Ground-state phase diagram of the Ising model on the sodalite net

The infinite sodalite net has sites (2,1,0), (1,2,0), (2,0,1), (0,2,1), (1,0,2), (0,1,2), repeated with periods (2,2,2), (2,−2,2) and (−2,2,2), with metric R² = x² + y² + z². Each site has a spin σ = ±1, and H = Σ J σᵢσⱼ, counting each pair once, with couplings labelled by symmetry class.

class | R² | example | pairs per site
1 | 2 | (2,1,0) to (1,2,0) | 2
2 | 4 | (2,−1,0) to (2,1,0) | 1
3 | 6 | (1,2,0) to (2,0,1) | 4
4 | 8 | (2,1,0) to (0,1,2) | 2

Bound the ground-state energy per site, E₀, for all real J₁, J₂, J₃ and J₄.

With spatial averages C = ⟨σᵢσⱼ⟩, the energy per site is E = 2J₁C₁ + J₂C₂ + 4J₃C₃ + 2J₄C₄. An inequality that holds in every state of a small cluster can be averaged over all the cluster's symmetry images. That makes it a linear constraint on these moments in any configuration, periodic or not. Below, a, b, c, … are the values on a cluster's sites, in order, and brackets give the classes of their pairs.

On the triangle a (2,1,0), b (1,2,0), c (2,0,1) [ab, ac in class 1; bc in 3], ⟨(b+c−a)²⟩ = 3 − 4C₁ + 2C₃ ≥ 1, as the sum is odd, so L₁ = 1 − 2C₁ + C₃ ≥ 0.
On the right triangle a (2,−1,0), b (2,1,0), c (2,0,1) [ac, bc in 1; ab in 2], (a+b−c)² ≥ 1 gives L₂ = 1 − 2C₁ + C₂ ≥ 0.
On (2,1,0), (2,0,1), (0,2,1) [ab in 1; ac in 3; bc in 4], (b+c−a)² ≥ 1 gives L₃ = 1 − C₁ − C₃ + C₄ ≥ 0.
On (1,2,0), (2,0,1), (0,1,2) [all pairs in class 3], (a+b+c)² ≥ 1 gives L₄ = 1 + 3C₃ ≥ 0.
On (2,−1,0), (2,1,0), (1,0,2) [ab in 2; ac, bc in 3], (a+b−c)² ≥ 1 gives L₅ = 1 + C₂ − 2C₃ ≥ 0.
On the sites of L₃, (a+b−c)² ≥ 1 gives L₆ = 1 + C₁ − C₃ − C₄ ≥ 0.
On the sites of L₁, (a+b+c)² ≥ 1 gives L₇ = 1 + 2C₁ + C₃ ≥ 0.
On the sites of L₂, (a+b+c)² ≥ 1 gives L₈ = 1 + 2C₁ + C₂ ≥ 0.
On a (2,1,0), b (1,2,0), c (2,0,1), d (0,2,1), e (1,0,2) [ab, ac, bd, ce in 1; ad, ae, bc, de in 3; be, cd in 4], ⟨(a−b−c+d+e)²⟩ = 5 − 8C₁ + 8C₃ − 4C₄ ≥ 1, so L₉ = 1 − 2C₁ + 2C₃ − C₄ ≥ 0.
On a (2,0,−1), b (2,1,0), c (1,2,0), d (3,2,0), e (2,0,1) [ab, bc, bd, be in 1; ae, cd in 2; ac, ad, ce, de in 3], ⟨(a−b+c+d+e)²⟩ = 5 − 8C₁ + 4C₂ + 8C₃ ≥ 1, so L₁₀ = 1 − 2C₁ + C₂ + 2C₃ ≥ 0.
On the sites of L₉, ⟨(a+b+c+d+e)²⟩ = 5 + 8C₁ + 8C₃ + 4C₄ ≥ 1, so L₁₁ = 1 + 2C₁ + 2C₃ + C₄ ≥ 0.
On the sites of L₁₀, ⟨(a+b+c+d+e)²⟩ = 5 + 8C₁ + 4C₂ + 8C₃ ≥ 1, so L₁₂ = 1 + 2C₁ + C₂ + 2C₃ ≥ 0.
On a (2,0,−1), b (2,−1,0), c (2,1,0), d (1,2,0), e (3,2,0), f (2,0,1), g (0,2,1), k (1,0,2), l (3,0,2), add these lines, whose means follow the arrows:
  −(ce + fl) − 2(dg + fk) − 3(ab + cd + cf) − 4ac − 5bf → −24C₁
  3(af + bc) → 6C₂
  3ad + 2bk + ae + bl + df − 2gk → 6C₃
  2dk + el + fg → 4C₄
  eg − bd → 0, in a further class 5, with R² = 10
  gl − bg → 0, in a further class 7, with R² = 14
Over 2⁹ states the least sum is −12, so L₁₃ = 6 − 12C₁ + 3C₂ + 3C₃ + 2C₄ ≥ 0.
On the sites of L₁₃, add:
  5bf + 4ac + 3(ab + cd + cf) + 2(dg + fk) + ce + fl → 24C₁
  3(af + bc) → 6C₂
  3ad + 2bk + ae + bl + df − 2gk → 6C₃
  −(el + fg) − 2dk → −4C₄
  bd − eg → 0, in class 5
  gl − bg → 0, in class 7
Over 2⁹ states the least sum is −12, so L₁₄ = 6 + 12C₁ + 3C₂ + 3C₃ − 2C₄ ≥ 0.
On a cluster of 18 sites, optimized weights (not listed), checked on all 2¹⁸ states, give L₁₅ = 11 − 21C₁ + 6C₂ + 3C₃ + 5C₄ ≥ 0.
On a cluster of 18 sites, optimized weights (not listed), checked on all 2¹⁸ states, give L₁₆ = 11 + 21C₁ + 6C₂ + 3C₃ − 5C₄ ≥ 0.

These, with the obvious 1 − C₂ ≥ 0, enclose a polytope with 20 vertices. As E is linear, its least value at a vertex bounds E₀ from below.

vertex | k with Lₖ = 0 | C₁ | C₂ | C₃ | C₄ | E
I | 1, 2, 3, 5, 6, 9 | 1 | 1 | 1 | 1 | 2J₁ + J₂ + 4J₃ + 2J₄
II | 2, 3, 5, 8, 10, 11, 12, 15 | 0 | −1 | 0 | −1 | −J₂ − 2J₄
III | 4, 6, 7, 9 | −1/3 | 1 | −1/3 | 1 | (3J₂ + 6J₄ − 2J₁ − 4J₃)/3
IV | 4, 7, 11, 12 | −1/3 | 1/3 | −1/3 | 1/3 | (J₂ + 2J₄ − 2J₁ − 4J₃)/3
V | 1, 2, 3, 13, 15 | 2/3 | 1/3 | 1/3 | 0 | (4J₁ + J₂ + 4J₃)/3
VI | 1, 4, 9 | 1/3 | 1 | −1/3 | −1/3 | (2J₁ + 3J₂ − 4J₃ − 2J₄)/3
VII | 1, 3, 4, 11 | 1/3 | 1 | −1/3 | −1 | (2J₁ + 3J₂ − 4J₃ − 6J₄)/3
VIII | 1, 4, 9, 10 | 1/3 | 1/3 | −1/3 | −1/3 | (2J₁ + J₂ − 4J₃ − 2J₄)/3
IX | 1, 3, 4, 10, 11, 13, 15 | 1/3 | 1/3 | −1/3 | −1 | (2J₁ + J₂ − 4J₃ − 6J₄)/3
X | 4, 10, 11, 12 | 0 | −1/3 | −1/3 | −1/3 | (−J₂ − 4J₃ − 2J₄)/3
XI | 2, 5, 6, 8, 9, 10, 12, 16 | 0 | −1 | 0 | 1 | 2J₄ − J₂
XII | 4, 7, 11 | −1/3 | 1 | −1/3 | 1/3 | (3J₂ + 2J₄ − 2J₁ − 4J₃)/3
XIII | 4, 6, 7, 9, 12, 14, 16 | −1/3 | 1/3 | −1/3 | 1 | (J₂ + 6J₄ − 2J₁ − 4J₃)/3
XIV | 6, 7, 8, 14, 16 | −2/3 | 1/3 | 1/3 | 0 | (J₂ + 4J₃ − 4J₁)/3
XV | 3, 5, 6, 7, 8, 11 | −1 | 1 | 1 | −1 | J₂ + 4J₃ − 2J₁ − 2J₄
XVI | 1, 2, 9, 10, 13 | 1/2 | 0 | 0 | 0 | J₁
XVII | 4, 9, 10, 12 | 0 | −1/3 | −1/3 | 1/3 | (2J₄ − J₂ − 4J₃)/3
XVIII | 7, 8, 11, 12, 14 | −1/2 | 0 | 0 | 0 | −J₁
XIX | 2, 10, 13, 15 | 5/12 | −1/6 | 0 | −1/4 | (5J₁ − J₂ − 3J₄)/6
XX | 8, 12, 14, 16 | −5/12 | −1/6 | 0 | 1/4 | (3J₄ − 5J₁ − J₂)/6

Periodic structures realize these:
I: σ = +1 everywhere.
II: σ = −1 only at (0,2,1), (1,0,2), (0,1,2), with periods (2,2,2), (2,−2,2), (−2,2,2) (6-site cell).
III: σ = +1 only where z ≡ 1 mod 2 (6-site cell).
IV: σ = −1 only at (2,1,0), (0,2,1), (0,1,2), with periods (2,2,2), (2,−2,2), (−2,2,2) (6-site cell).
V: σ = −1 only where x − z ≡ 1, 2, 3 mod 8 (12-site cell).
VI: σ = −1 only where z ≡ 0 mod 4 (12-site cell).
VII: σ = −1 only at (0,2,1), (1,0,2), (3,0,2), (0,1,2), (0,3,2), (0,2,3), with periods (4,0,0), (0,4,0), (0,0,4) (12-site cell).
VIII: σ = −1 only where y ≡ 0, 3 mod 4 (12-site cell).
IX: σ = −1 only at (0,2,1), (1,0,2), (3,0,2), (0,1,2), (0,3,2), (2,0,3), with periods (4,0,0), (0,4,0), (0,0,4) (12-site cell).
X: σ = −1 only at (1,2,0), (3,2,0), (2,3,0), (0,2,1), (0,1,2), (0,2,3), with periods (2,2,2), (2,−2,2), (4,0,−4) (12-site cell).
XI: σ = −1 only where x + y − z ≡ 1 mod 4 (12-site cell).
XII: σ = −1 only at (2,0,1), (0,2,1), (0,1,2), (0,3,2), (2,0,3), (0,2,3), with periods (4,0,0), (0,4,0), (0,0,4) (12-site cell).
XIII: σ = −1 only at (1,2,0), (2,0,1), (0,2,1), (1,0,2), (2,0,3), (0,2,3), with periods (4,0,0), (0,4,0), (0,0,4) (12-site cell).
XIV: σ = −1 only where x − z ≡ 1, 3, 6 mod 8 (12-site cell).
XV: σ = −1 only at (1,2,0), (3,2,0), (2,0,1), (0,1,2), (0,3,2), (2,0,3), with periods (4,0,0), (0,4,0), (0,0,4) (12-site cell).
XVI: σ = −1 only where x − y + z ≡ 1, 3 mod 8 (24-site cell).
XVII: σ = −1 only at (1,0,−2), (0,1,−2), (2,0,−1), (−2,1,0), (2,1,0), (−1,2,0), (2,0,1), (0,2,1), (3,0,2), (0,1,2), (0,2,3), (1,2,4), with periods (0,4,0), (4,0,4), (4,0,−4) (24-site cell).
XVIII: σ = −1 only at (1,0,−2), (0,2,−1), (1,−2,0), (2,−1,0), (2,1,0), (3,2,0), (−2,0,1), (0,2,1), (0,−1,2), (3,0,2), (0,1,2), (2,0,3), with periods (4,4,0), (4,0,4), (0,4,4) (24-site cell).

No structure was found for XIX or XX, so the bounds do not meet everywhere. At J₁ = 37, J₂ = 22, J₃ = 4, J₄ = −7, for example, XX and XVIII give −38 ≤ E₀ ≤ −37, a gap of 0.74% of the range of the realized vertices' energies, −37 to 98. A realized vertex is a ground state wherever no adjacent vertex (in brackets) is lower, for example:
XVI: J₁ + J₂ + 4J₃ + 2J₄ ≥ 0 (I), J₁ + J₂ + 4J₃ ≥ 0 (V), J₂ ≥ J₁ + 4J₃ + 2J₄ (VIII), J₂ ≥ J₁ + 4J₃ + 6J₄ (IX), 2J₄ ≥ J₁ + J₂ (XI), J₁ + J₂ + 3J₄ ≤ 0 (XIX).
XVII: J₁ + J₂ ≥ 2J₄ (VIII), J₄ ≤ 0 (X), 2J₃ + 2J₄ ≥ J₂ (XI), J₂ + 2J₄ ≥ J₁ (XIII).
XVIII: J₁ ≥ J₂ + 2J₄ (II), J₁ + J₂ + 2J₄ ≥ 4J₃ (IV), J₁ + J₂ + 6J₄ ≥ 4J₃ (XIII), J₂ + 4J₃ ≥ J₁ (XIV), J₂ + 4J₃ ≥ J₁ + 2J₄ (XV), J₁ + 3J₄ ≥ J₂ (XX).

The last table starts from the box in which each moment has its own range, and admits the Lₖ by cluster size. It counts the region's vertices and those that a structure realizes. The searches whose results were kept took 3 s.

inequalities | vertices | realized | relative volume
none | 16 | 2 | 10.2
up to 3 sites | 14 | 6 | 1.39
up to 5 sites | 18 | 16 | 1.002
up to 9 sites | 20 | 18 | 1.001
up to 18 sites | 20 | 18 | 1.000